Two-sided Dirac bounds for a muon bound to a uniformly charged Cf nucleus

In the continuum in three dimensions (ħ = c = 1, unit mass), the radial Dirac equations are G′ + κG/r = (1 + E − V)F and F′ − κF/r = (1 − E + V)G, with V = −0.715(3 − r²/16.81)/8.2 for r < 4.1 and −0.715/r beyond. This models a fixed nucleus with Z = 98, with rounded parameters and no other forces, and mc² is taken as 105.7 MeV. Bound the lowest level above −1 for κ = −1 (1s1/2), κ = −2 (2p3/2) and κ = 1 (2p1/2). Errors are relative to the binding energy 1 − E.

Bounds are rounded outwards (lower ones down, upper ones up). Errors come from the printed numbers.

Eliminating F shows that Q = ∫[(G′ + κG/r)²/(1 + E − V) + (1 − E + V)G²] dr vanishes on an eigenfunction. Its denominator is positive for E > −1, as V ≤ 0. Completing the square with any guess y(r) for −F/G gives Q ≥ ∫(1 + y²)(L − E)G² dr, where L = V + (1 − y² + y′ − 2κy/r)/(1 + y²). So E ≥ inf L. Since Q falls as E rises, any G with Q < 0 at a trial energy under 1 puts a level below it (Talman's minimax). Averages are taken in G². From a simple start, and with coefficients from convex optimization, each step adds the term that does best and can be rounded and proved in interval arithmetic, with near ties going to the shorter formula. A few of the others, picked by rank, are compared with it, using unrounded and uncertified optima. The tables give L at a few radii, the lower bound's error, and the time to round and prove it. Errors are measured from the middle of a validated node count's interval.

Take κ = −1 (1s1/2). As V ≥ −0.715/r, E ≥ √(1 − 0.715²) ≥ 0.699 (144%).
1. With y = 0.16, L = V + (0.9744 + 0.32/r)/1.0256 ≥ 0.838, tightest at r ≈ 3.1.
2. Adding r/√(25 + r²) removes 81% of the error. That gain would be 91% as large with r e^(−r) and 38% with 1/(1 + r). The constant drops out. With y = 0.259r/√(25 + r²), y′ + 2y/r = 0.259(75 + 2r²)/(25 + r²)^(3/2) and L ≥ 0.8692, tightest at r ≈ 3.2 and 24.
3. Adding r/(5 + r) removes 30% of the error. That gain would be 34% as large with r/√(400 + r²) and under 1% with e^(−r). With y = 0.37r/√(25 + r²) − 0.146r/(5 + r), y′ + 2y/r = 0.37(75 + 2r²)/(25 + r²)^(3/2) − 0.146(15 + 2r)/(5 + r)² and L ≥ 0.8714, tightest at r ≈ 3.4 and 12.
4. Adding r e^(−r) removes 56% of the error. That gain would be 88% as large with e^(−r) and 72% with 1/(20 + r). With y = 1.1r/√(25 + r²) − 1.182r/(5 + r) + 0.075r e^(−r), y′ + 2y/r = 1.1(75 + 2r²)/(25 + r²)^(3/2) − 1.182(15 + 2r)/(5 + r)² + 0.075(3 − r)e^(−r) and L ≥ 0.8743, tightest at r ≈ 3.6 and 6.7.
A node count gives 0.8765474 < E < 0.8765475.
step | L(0.8) | L(2.2) | L(3.9) | L(6.3) | L(10) | error | time
1 | 1.082 | 0.855 | 0.847 | 0.886 | 0.910 | 31% | 10 ms
2 | 0.8903 | 0.8751 | 0.8723 | 0.8813 | 0.8750 | 6.0% | 80 ms
3 | 0.8839 | 0.8780 | 0.8732 | 0.8782 | 0.8725 | 4.2% | 0.1 s
4 | 0.8759 | 0.8781 | 0.8748 | 0.8746 | 0.8859 | 1.8% | 0.3 s
G = r e^(−0.32r) has ⟨V⟩ ≈ −0.168522 and ⟨0.32²/(1.8815 − V)⟩ ≈ 0.049993, whose sum is below −0.1185, so E ≤ 0.8815 (4.0%). G = r e^(−0.48√(r² + 16)) has ⟨V⟩ ≈ −0.17725145 and ⟨(0.48r/√(16 + r²))²/(1.876615 − V)⟩ ≈ 0.05386596, whose sum is below −0.123385, so E ≤ 0.876615 (0.055%). The Schrödinger equation gives about 0.877250, rest mass included, which these bounds exclude even without the node count.

Take κ = −2 (2p3/2). As V ≥ −0.715/r, E ≥ √(1 − (0.715/2)²) ≥ 0.9339 (9.6%).
1. With y = 0.185, L = V + (0.965775 + 0.74/r)/1.034225 ≥ 0.9338, tightest at r = ∞.
2. Adding r e^(−r) removes 76% of the error. That gain would be 70% as large with e^(−0.5r). With y = 0.1664 − 0.31r e^(−r), y′ + 4y/r = 0.6656/r + 0.31(r − 5)e^(−r) and L ≥ 0.9383, tightest at r ≈ 3.9 and 7.0.
3. Adding r/(400 + r²) removes 33% of the error. That gain would be 97% as large with r e^(−0.05r). With y = 0.16 − 0.297r e^(−r) + 0.56r/(400 + r²), y′ + 4y/r = 0.64/r + 0.297(r − 5)e^(−r) + 0.56(2000 + 3r²)/(400 + r²)² and L ≥ 0.93877, tightest at r ≈ 3.9 and 8.3.
A node count gives 0.9397145 < E < 0.9397146.
step | L(2) | L(4.4) | L(7.1) | L(11) | L(20) | error | time
1 | 1.0507 | 0.9339 | 0.9339 | 0.9339 | 0.9338 | 9.8% | 20 ms
2 | 0.9512 | 0.9394 | 0.9383 | 0.9401 | 0.9427 | 2.3% | 0.1 s
3 | 0.95061 | 0.94012 | 0.93895 | 0.93896 | 0.93925 | 1.6% | 0.2 s
G = r² e^(−0.32r) has ⟨V⟩ ≈ −0.1097396 and ⟨0.32²/(1.94024 − V)⟩ ≈ 0.0499794, whose sum is below −0.05976, so E ≤ 0.94024 (0.87%). G = r² e^(−0.35√(r² + 6.25)) has ⟨V⟩ ≈ −0.11144316 and ⟨(0.35r/√(6.25 + r²))²/(1.939755 − V)⟩ ≈ 0.05119719, whose sum is below −0.060245, so E ≤ 0.939755 (0.067%).

Take κ = 1 (2p1/2).
1. With y = −1.368/r + 0.173, y′ − 2y/r = 4.104/r² − 0.346/r and L ≥ 0.9309, tightest at r ≈ 0 and 5.5.
2. Adding r e^(−r) removes 72% of the error. That gain would be 99.5% as large with e^(−0.5r). With y = −1.365/r + 0.156 − 0.29r e^(−r), y′ − 2y/r = 4.095/r² − 0.312/r + 0.29(1 + r)e^(−r) and L ≥ 0.9355, tightest at r ≈ 3.9 and 6.8.
3. Adding r/(400 + r²) removes 52% of the error. That gain would be 95% as large with r e^(−0.05r). With y = −1.2/r + 0.099 − 0.405r e^(−r) + 2.43r/(400 + r²), y′ − 2y/r = 3.6/r² − 0.198/r + 0.405(1 + r)e^(−r) − 2.43(400 + 3r²)/(400 + r²)² and L ≥ 0.93645, tightest at r ≈ 3.8 and 8.0.
A node count gives 0.9373234 < E < 0.9373235.
step | L(2) | L(4.1) | L(6.7) | L(10) | L(20) | error | time
1 | 1.0214 | 0.9310 | 0.9311 | 0.9323 | 0.9356 | 10% | 0.2 s
2 | 0.9447 | 0.9360 | 0.9356 | 0.9376 | 0.9436 | 2.9% | 0.2 s
3 | 0.93782 | 0.93721 | 0.93672 | 0.93659 | 0.93764 | 1.4% | 0.3 s
G = r² e^(−0.33r) has ⟨V⟩ ≈ −0.1127581 and ⟨(3/r − 0.33)²/(1.93796 − V)⟩ ≈ 0.0507082, whose sum is below −0.06204, so E ≤ 0.93796 (1.0%). G = r^2.38 e^(−0.396r) has ⟨V⟩ ≈ −0.11482578 and ⟨(3.38/r − 0.396)²/(1.93738 − V)⟩ ≈ 0.05220562, whose sum is below −0.06262, so E ≤ 0.93738 (0.090%).

Without the node counts, the best bounds above put E(−2) − E(−1) between 6.56 and 6.92 MeV, and E(1) − E(−2) between −0.35 and −0.14 MeV, which fixes the sign of this spin–orbit splitting.